Cluster expansion of a lattice gas on the centred rectangular lattice: how to share the energy among clusters

The infinite centred rectangular lattice consists of the integer points (x, y) with x + y even, with metric R² = x² + 2y². Each site has an occupation n = 0 or 1, and H = Σ V nᵢnⱼ + Σ W nᵢnⱼnₖ + Σ Y nᵢnⱼnₖnₗ − Σ μ nᵢ, counting each pair once, with couplings labelled by symmetry class. W acts on every image of the triangle (0,0), (2,0), (1,1) (2 per site). Y acts on every image of the rhombus (1,−1), (0,0), (2,0), (1,1) (1 per site).

class | R² | example | pairs per site
1 | 3 | (0,0) to (1,1) | 2
3 | 8 | (0,0) to (0,2) | 1

Bound the ground-state energy per site, E₀, for (V₁, V₃, W, Y, μ) = (10, 5, −1, 2, 4), (4, −2, 1, 1, 16) and (3, 1, 1, −1, 8).

With spatial averages θ = ⟨n⟩, P = ⟨nᵢnⱼ⟩, T = ⟨nᵢnⱼnₖ⟩ and U = ⟨nᵢnⱼnₖnₗ⟩, the energy per site is E = 2V₁P₁ + V₃P₃ + 2WT + YU − μθ. If a cluster's energy ε averages to E over its symmetry images, then E₀ ≥ min ε. Equal shares divide each coefficient by the number of such terms in the cluster. Optimized shares, from a linear program, move weight between terms that are congruent under the lattice's symmetries. Consistent marginals also allow differences of congruent products that are not in H, which average to zero too. Every bound is checked exactly on all states. The clusters need not be nested, and a site's letter also stands for its value.

sites | cluster | terms in θ, P₁, P₃, T, U | states up to symmetry
4 | a (1,−1), b (0,0), c (2,0), d (1,1) | 4, 4, 1, 2, 1 | 9
7 | a (0,0), b (2,0), c (−1,1), d (1,1), e (3,1), f (0,2), g (2,2) | 7, 8, 2, 6, 2 | 48
9 | a (1,−1), b (0,0), c (2,0), d (−1,1), e (1,1), f (3,1), g (0,2), k (2,2), l (1,3) | 9, 12, 4, 8, 4 | 168
12 | a (0,−2), b (2,−2), c (−1,−1), d (1,−1), e (3,−1), f (0,0), g (2,0), k (−1,1), l (1,1), m (3,1), o (0,2), p (2,2) | 12, 16, 7, 12, 5 | 1104

The 4-site cluster can be checked by hand. The table below lists its states up to symmetry, with their sums of the terms in θ, P₁, P₃, T, U, and their energies.
For (10, 5, −1, 2, 4), equal shares for (θ, P₁, P₃, T, U) are (−1, 5, 5, −1, 2), which gives ε₁ ≥ −2. Adding −(1/3)(a + d) + (1/3)(b + c), which averages to 0, gives ε₁′ ≥ −4/3.
For (4, −2, 1, 1, 16), equal shares are (−4, 2, −2, 1, 1), which gives ε₂ ≥ −10. Adding (2/3)(a + d) − (2/3)(b + c), which averages to 0, gives ε₂′ ≥ −28/3.
For (3, 1, 1, −1, 8), equal shares are (−2, 3/2, 1, 1, −1), which gives ε₃ ≥ −4. Adding −(1/4)(a + d) + (1/4)(b + c), which averages to 0, gives ε₃′ ≥ −7/2.

abcd | sums of its terms | ε₁ | 3ε₁′ | ε₂ | 3ε₂′ | 2ε₃ | 4ε₃′
0000 | 0, 0, 0, 0, 0 | 0 | 0 | 0 | 0 | 0 | 0
0001 | 1, 0, 0, 0, 0 | −1 | −4 | −4 | −10 | −4 | −9
0010 | 1, 0, 0, 0, 0 | −1 | −2 | −4 | −14 | −4 | −7
0011 | 2, 1, 0, 0, 0 | 3 | 9 | −6 | −18 | −5 | −10
0110 | 2, 0, 0, 0, 0 | −2 | −4 | −8 | −28 | −8 | −14
0111 | 3, 2, 0, 1, 0 | 6 | 19 | −7 | −23 | −4 | −7
1001 | 2, 0, 1, 0, 0 | 3 | 7 | −10 | −26 | −6 | −14
1011 | 3, 2, 1, 0, 0 | 12 | 35 | −10 | −28 | −4 | −9
1111 | 4, 4, 1, 2, 1 | 21 | 63 | −7 | −21 | 0 | 0

For (10, 5, −1, 2, 4), take particles only where y ≡ 0 mod 3 (3-site cell). Its moments (θ, P₁, P₃, T, U) are (1/3, 0, 0, 0, 0), so E₀ ≤ −4/3. The table gives a lowest state of each cluster under equal shares, and its lower bounds. Gaps, in brackets, are relative to the ordering energy (a uniformly random configuration’s energy minus this one’s), 33/8 + 4/3 = 131/24. Consistent marginals gain nothing over optimized shares on these clusters.

sites | lowest state | equal | optimized
4 | 0110 | −2 (12%) | −4/3
7 | 0011100 | −12/7 (7.0%) | −4/3
9 | 100101001 | −16/9 (8.1%) | −4/3
12 | 001110000011 | −5/3 (6.1%) | −4/3

So E₀ = −4/3. On 4 sites equal shares pick 0110, which, averaged over the cluster's symmetries, gives ⟨b⟩ = 1 but ⟨a⟩ = 0, although these are congruent.

For (4, −2, 1, 1, 16), take vacancies only where x ≡ 0 mod 3 (3-site cell). Its moments are (2/3, 1/3, 2/3, 0, 0), so E₀ ≤ −28/3. Gaps, in brackets, are relative to the ordering energy, −99/16 + 28/3 = 151/48. Consistent marginals gain nothing over optimized shares on these clusters.

sites | lowest state | equal | optimized
4 | 1001 | −10 (21%) | −28/3
7 | 1110111 | −82/7 (76%) | −28/3
9 | 100111001 | −89/9 (18%) | −28/3
12 | 111011110111 | −232/21 (54%) | −28/3

So E₀ = −28/3.

For (3, 1, 1, −1, 8), take particles only where x ≡ 0 mod 2 (2-site cell). Its moments are (1/2, 0, 1/2, 0, 0), so E₀ ≤ −7/2. Gaps, in brackets, are relative to the ordering energy, −33/16 + 7/2 = 23/16. Consistent marginals gain nothing over optimized shares on these clusters.

sites | lowest state | equal | optimized
4 | 0110 | −4 (35%) | −7/2
7 | 1100011 | −25/7 (5.0%) | −7/2
9 | 100111001 | −71/18 (31%) | −7/2
12 | 001110010111 | −305/84 (9.1%) | −7/2

So E₀ = −7/2.

The linear programs for the two largest clusters took 0.08 s on 9 sites and 0.5 s on 12 sites.